Bazley against Temple for masses 2, 1 and ∞ and charges −1, −1 and 10

In the 3D continuum (ħ = 1), three particles with masses 2, 1 and ∞ and charges −1, −1 and 10 have
H = p₁²/4 + p₂²/2 + 1/r₁₂ − 10/r₁₃ − 10/r₂₃.
E is the bottom of the spectrum, with particle 3 fixed.

Final and intermediate bounds are rounded outwards (lower ones down, upper ones up). Gaps come from the printed bounds.

1. Bazley's projection. Without 1/r₁₂ the ground state is exp(−20r₁₃ − 10r₂₃), at −100 − 50 = −150, and the next level is 75/2 higher. That alone gives E ≥ −150. The bare ground state has ⟨r₁₂⟩ = 3/40 + 3/20 − (3·20² + 7·20·10 + 3·10²)/(2·30³) = 37/216, so by Cauchy–Schwarz 1/r₁₂ is at least 1/(37/216) times its projector. That lifts this one state and leaves the next level where it is.
E ≥ −150 + min(1/(37/216), 75/2) = −5334/37 ≥ −144.163. It also shows that H's second level is at least −112.5.

2. Unscreened exponents. For ψ = exp(−20r₁₃ − 10r₂₃),
Hψ/ψ = −150 + 1/r₁₂.
1/r₁₃ has mean and standard deviation 20, and 1/r₂₃ has 10, independently. Particle 2's cloud has the potential 1/r − (10 + 1/r)e^(−20r), and ⟨1/r₁₂²⟩ = ∫k dk/((1 + k²/1600)(1 + k²/400))².
⟨1/r₁₂⟩ = 20·10·(20² + 3·20·10 + 10²)/30³ ≈ 8.14815
⟨1/r₁₂²⟩ = 2·200²·500/300² − 8·200⁴·ln(20/10)/300³ ≈ 115.841, so Var(1/r₁₂) ≈ 49.449
⟨1/(r₁₂r₁₃)⟩ = 20²·10·40/30² ≈ 177.778, so their covariance is about 14.815
⟨1/(r₁₂r₂₃)⟩ = 10²·20·50/30² ≈ 111.111, so their covariance is about 29.630
H's mean is −150 + 8.14815, between −141.852 and −141.851, so E ≤ −141.851. Its variance, about 49.449, is at most 49.45.
Temple's inequality, mean − variance/(second level − mean), gives E ≥ −141.852 − 49.45/(141.851 − 112.5) ≥ −143.537.

3. Screened exponents. For ψ = exp(−19.8r₁₃ − 9.4r₂₃),
Hψ/ψ = −142.19 − 0.1/r₁₃ − 0.6/r₂₃ + 1/r₁₂.
1/r₁₃ has mean and standard deviation 19.8, and 1/r₂₃ has 9.4, independently.
⟨1/r₁₂⟩ = 19.8·9.4·(19.8² + 3·19.8·9.4 + 9.4²)/29.2³ ≈ 7.765326
⟨1/r₁₂²⟩ = 2·186.12²·480.4/303.68² − 8·186.12⁴·ln(19.8/9.4)/303.68³ ≈ 105.5394, so Var(1/r₁₂) ≈ 45.239
⟨1/(r₁₂r₁₃)⟩ = 19.8²·9.4·38.6/29.2² ≈ 166.8322, so their covariance is about 13.079
⟨1/(r₁₂r₂₃)⟩ = 9.4²·19.8·49/29.2² ≈ 100.5429, so their covariance is about 27.549
H's mean is −142.19 − 0.1·19.8 − 0.6·9.4 + 7.765326, between −142.045 and −142.044, so E ≤ −142.044. Its variance, about (0.1·19.8)² + (0.6·9.4)² + 45.239 − 0.2·13.079 − 1.2·27.549, is at most 45.30.
Temple's inequality gives E ≥ −142.045 − 45.30/(142.044 − 112.5) ≥ −143.579.

4. Retuned exponents, aimed at Temple's bound. For ψ = exp(−19.9r₁₃ − 9.7r₂₃),
Hψ/ψ = −146.0475 − 0.05/r₁₃ − 0.3/r₂₃ + 1/r₁₂.
1/r₁₃ has mean and standard deviation 19.9, and 1/r₂₃ has 9.7, independently.
⟨1/r₁₂⟩ = 19.9·9.7·(19.9² + 3·19.9·9.7 + 9.7²)/29.6³ ≈ 7.958012
⟨1/r₁₂²⟩ = 2·193.03²·490.1/301.92² − 8·193.03⁴·ln(19.9/9.7)/301.92³ ≈ 110.6648, so Var(1/r₁₂) ≈ 47.335
⟨1/(r₁₂r₁₃)⟩ = 19.9²·9.7·39.3/29.6² ≈ 172.3007, so their covariance is about 13.936
⟨1/(r₁₂r₂₃)⟩ = 9.7²·19.9·49.5/29.6² ≈ 105.7836, so their covariance is about 28.591
H's mean is −146.0475 − 0.05·19.9 − 0.3·9.7 + 7.958012, between −141.995 and −141.994, so E ≤ −141.994. Its variance, about (0.05·19.9)² + (0.3·9.7)² + 47.335 − 0.1·13.936 − 0.6·28.591, is at most 38.25.
Temple's inequality gives E ≥ −141.995 − 38.25/(141.994 − 112.5) ≥ −143.292.

Result: −143.292 ≤ E ≤ −142.044. Relative to the trial state's total binding, 142.044, the gaps are 5.6% (no repulsion), 1.5% (Bazley), 1.1% (Temple, unscreened exponents), 1.1% (Temple, screened exponents) and 0.88% (Temple, retuned exponents). A large basis gives −142.100 (uncertified), 1.192 above the lower bound and 0.056 below the upper. By Eckart's inequality, the ground state's weight in exp(−19.8r₁₃ − 9.4r₂₃) is at least (142.044 − 112.5)/(143.292 − 112.5) ≥ 0.959.

Second case. Three particles with masses 2, 1 and ∞ and charges −1/2, −1 and 10 have
H = p₁²/4 + p₂²/2 + 1/(2r₁₂) − 5/r₁₃ − 10/r₂₃.

1. Bazley's projection. Without 1/(2r₁₂) the ground state is exp(−10r₁₃ − 10r₂₃), at −25 − 50 = −75, and the next level is 75/4 higher. That alone gives E ≥ −75. The bare ground state has ⟨r₁₂⟩ = 35/(16·10) = 7/32, so by Cauchy–Schwarz 1/(2r₁₂) is at least (1/2)/(7/32) times its projector.
E ≥ −75 + min((1/2)/(7/32), 75/4) = −509/7 ≥ −72.715. It also shows that H's second level is at least −56.25.

2. Unscreened exponents. For ψ = exp(−10r₁₃ − 10r₂₃),
Hψ/ψ = −75 + 1/(2r₁₂).
1/r₁₃ has mean and standard deviation 10, and 1/r₂₃ has 10, independently.
⟨1/r₁₂⟩ = 5·10/8 = 6.25
⟨1/r₁₂²⟩ = 2·10²/3 ≈ 66.66667, so Var(1/r₁₂) ≈ 27.6042
⟨1/(r₁₂r₁₃)⟩ = ⟨1/(r₁₂r₂₃)⟩ = 3·10²/4 = 75, so each covariance is about 12.5
H's mean is −75 + (1/2)·6.25, or −71.875, so E ≤ −71.875. Its variance, about (1/4)·27.6042, is at most 6.902.
Temple's inequality, mean − variance/(second level − mean), gives E ≥ −71.875 − 6.902/(71.875 − 56.25) ≥ −72.317.

3. Screened exponents. For ψ = exp(−9.7r₁₃ − 9.8r₂₃),
Hψ/ψ = −71.5425 − 0.15/r₁₃ − 0.2/r₂₃ + 1/(2r₁₂).
1/r₁₃ has mean and standard deviation 9.7, and 1/r₂₃ has 9.8, independently.
⟨1/r₁₂⟩ = 9.7·9.8·(9.7² + 3·9.7·9.8 + 9.8²)/19.5³ ≈ 6.09356
⟨1/r₁₂²⟩ = 2·95.06²·190.13/1.95² − 8·95.06⁴·ln(9.8/9.7)/1.95³ ≈ 63.3713, so Var(1/r₁₂) ≈ 26.240
⟨1/(r₁₂r₁₃)⟩ = 9.7²·9.8·29.3/19.5² ≈ 71.0506, so their covariance is about 11.943
⟨1/(r₁₂r₂₃)⟩ = 9.8²·9.7·29.2/19.5² ≈ 71.5381, so their covariance is about 11.821
H's mean is −71.5425 − 0.15·9.7 − 0.2·9.8 + (1/2)·6.09356, between −71.911 and −71.910, so E ≤ −71.910. Its variance, about (0.15·9.7)² + (0.2·9.8)² + (1/4)·26.240 − 0.15·11.943 − 0.2·11.821, is at most 8.363.
Temple's inequality gives E ≥ −71.911 − 8.363/(71.910 − 56.25) ≥ −72.446.

4. Retuned exponents, aimed at Temple's bound. For ψ = exp(−9.9r₁₃ − 9.94r₂₃),
Hψ/ψ = −73.9043 − 0.05/r₁₃ − 0.06/r₂₃ + 1/(2r₁₂).
1/r₁₃ has mean and standard deviation 9.9, and 1/r₂₃ has 9.94, independently.
⟨1/r₁₂⟩ = 9.9·9.94·(9.9² + 3·9.9·9.94 + 9.94²)/19.84³ ≈ 6.19997
⟨1/r₁₂²⟩ = 2·98.406²·196.8136/0.7936² − 8·98.406⁴·ln(9.94/9.9)/0.7936³ ≈ 65.6037, so Var(1/r₁₂) ≈ 27.164
⟨1/(r₁₂r₁₃)⟩ = 9.9²·9.94·29.78/19.84² ≈ 73.7052, so their covariance is about 12.325
⟨1/(r₁₂r₂₃)⟩ = 9.94²·9.9·29.74/19.84² ≈ 73.9036, so their covariance is about 12.276
H's mean is −73.9043 − 0.05·9.9 − 0.06·9.94 + (1/2)·6.19997, between −71.896 and −71.895, so E ≤ −71.895. Its variance, about (0.05·9.9)² + (0.06·9.94)² + (1/4)·27.164 − 0.05·12.325 − 0.06·12.276, is at most 6.039.
Temple's inequality gives E ≥ −71.896 − 6.039/(71.895 − 56.25) ≥ −72.283.

Result: −72.283 ≤ E ≤ −71.910. Relative to the trial state's total binding, 71.910, the gaps are 4.3% (no repulsion), 1.1% (Bazley), 0.57% (Temple, unscreened exponents), 0.75% (Temple, screened exponents) and 0.52% (Temple, retuned exponents). A large basis gives −71.932 (uncertified). By Eckart's inequality, the ground state's weight in exp(−9.7r₁₃ − 9.8r₂₃) is at least (71.910 − 56.25)/(72.283 − 56.25) ≥ 0.976.

Third case. Three particles with masses 2, 1 and ∞ and charges −3/4, −1 and 10 have
H = p₁²/4 + p₂²/2 + 3/(4r₁₂) − 15/(2r₁₃) − 10/r₂₃.

1. Bazley's projection. Without 3/(4r₁₂) the ground state is exp(−15r₁₃ − 10r₂₃), at −225/4 − 50 = −425/4, and the next level is 75/2 higher. That alone gives E ≥ −106.25. The bare ground state has ⟨r₁₂⟩ = 3/30 + 3/20 − (3·15² + 7·15·10 + 3·10²)/(2·25³) = 0.1852, so by Cauchy–Schwarz 3/(4r₁₂) is at least (3/4)/0.1852 times its projector.
E ≥ −425/4 + min((3/4)/0.1852, 75/2) ≥ −102.201. It also shows that H's second level is at least −68.75.

2. Unscreened exponents. For ψ = exp(−15r₁₃ − 10r₂₃),
Hψ/ψ = −106.25 + 3/(4r₁₂).
1/r₁₃ has mean and standard deviation 15, and 1/r₂₃ has 10, independently. Particle 2's cloud has the potential 1/r − (10 + 1/r)e^(−20r), and ⟨1/r₁₂²⟩ = ∫k dk/((1 + k²/900)(1 + k²/400))².
⟨1/r₁₂⟩ = 15·10·(15² + 3·15·10 + 10²)/25³ = 7.44
⟨1/r₁₂²⟩ = 2·150²·325/125² − 8·150⁴·ln(15/10)/125³ ≈ 95.2276, so Var(1/r₁₂) ≈ 39.874
⟨1/(r₁₂r₁₃)⟩ = 15²·10·35/25² = 126, so their covariance is about 14.4
⟨1/(r₁₂r₂₃)⟩ = 10²·15·40/25² = 96, so their covariance is about 21.6
H's mean is −106.25 + (3/4)·7.44, or −100.67, so E ≤ −100.67. Its variance, about (9/16)·39.874, is at most 22.43.
Temple's inequality, mean − variance/(second level − mean), gives E ≥ −100.67 − 22.43/(100.67 − 68.75) ≥ −101.373.

3. Screened exponents. For ψ = exp(−14.7r₁₃ − 9.6r₂₃),
Hψ/ψ = −100.1025 − 0.15/r₁₃ − 0.4/r₂₃ + 3/(4r₁₂).
1/r₁₃ has mean and standard deviation 14.7, and 1/r₂₃ has 9.6, independently.
⟨1/r₁₂⟩ = 14.7·9.6·(14.7² + 3·14.7·9.6 + 9.6²)/24.3³ ≈ 7.19531
⟨1/r₁₂²⟩ = 2·141.12²·308.25/123.93² − 8·141.12⁴·ln(14.7/9.6)/123.93³ ≈ 89.1386, so Var(1/r₁₂) ≈ 37.366
⟨1/(r₁₂r₁₃)⟩ = 14.7²·9.6·33.9/24.3² ≈ 119.095, so their covariance is about 13.324
⟨1/(r₁₂r₂₃)⟩ = 9.6²·14.7·39/24.3² ≈ 89.4771, so their covariance is about 20.402
H's mean is −100.1025 − 0.15·14.7 − 0.4·9.6 + (3/4)·7.19531, between −100.752 and −100.751, so E ≤ −100.751. Its variance, about (0.15·14.7)² + (0.4·9.6)² + (9/16)·37.366 − 0.225·13.324 − 0.6·20.402, is at most 25.39.
Temple's inequality gives E ≥ −100.752 − 25.39/(100.751 − 68.75) ≥ −101.546.

4. Retuned exponents, aimed at Temple's bound. For ψ = exp(−14.9r₁₃ − 9.9r₂₃),
Hψ/ψ = −104.5075 − 0.05/r₁₃ − 0.1/r₂₃ + 3/(4r₁₂).
1/r₁₃ has mean and standard deviation 14.9, and 1/r₂₃ has 9.9, independently.
⟨1/r₁₂⟩ = 14.9·9.9·(14.9² + 3·14.9·9.9 + 9.9²)/24.8³ ≈ 7.374537
⟨1/r₁₂²⟩ = 2·147.51²·320.02/124² − 8·147.51⁴·ln(14.9/9.9)/124³ ≈ 93.57122, so Var(1/r₁₂) ≈ 39.187
⟨1/(r₁₂r₁₃)⟩ = 14.9²·9.9·34.7/24.8² ≈ 124.0035, so their covariance is about 14.123
⟨1/(r₁₂r₂₃)⟩ = 9.9²·14.9·39.7/24.8² ≈ 94.26355, so their covariance is about 21.256
H's mean is −104.5075 − 0.05·14.9 − 0.1·9.9 + (3/4)·7.374537, between −100.712 and −100.711, so E ≤ −100.711. Its variance, about (0.05·14.9)² + (0.1·9.9)² + (9/16)·39.187 − 0.075·14.123 − 0.15·21.256, is at most 19.34.
Temple's inequality gives E ≥ −100.712 − 19.34/(100.711 − 68.75) ≥ −101.318.

Result: −101.318 ≤ E ≤ −100.751. Relative to the trial state's total binding, 100.751, the gaps are 5.5% (no repulsion), 1.4% (Bazley), 0.62% (Temple, unscreened exponents), 0.79% (Temple, screened exponents) and 0.56% (Temple, retuned exponents). A large basis gives −100.793 (uncertified). By Eckart's inequality, the ground state's weight in exp(−14.7r₁₃ − 9.6r₂₃) is at least (100.751 − 68.75)/(101.318 − 68.75) ≥ 0.982.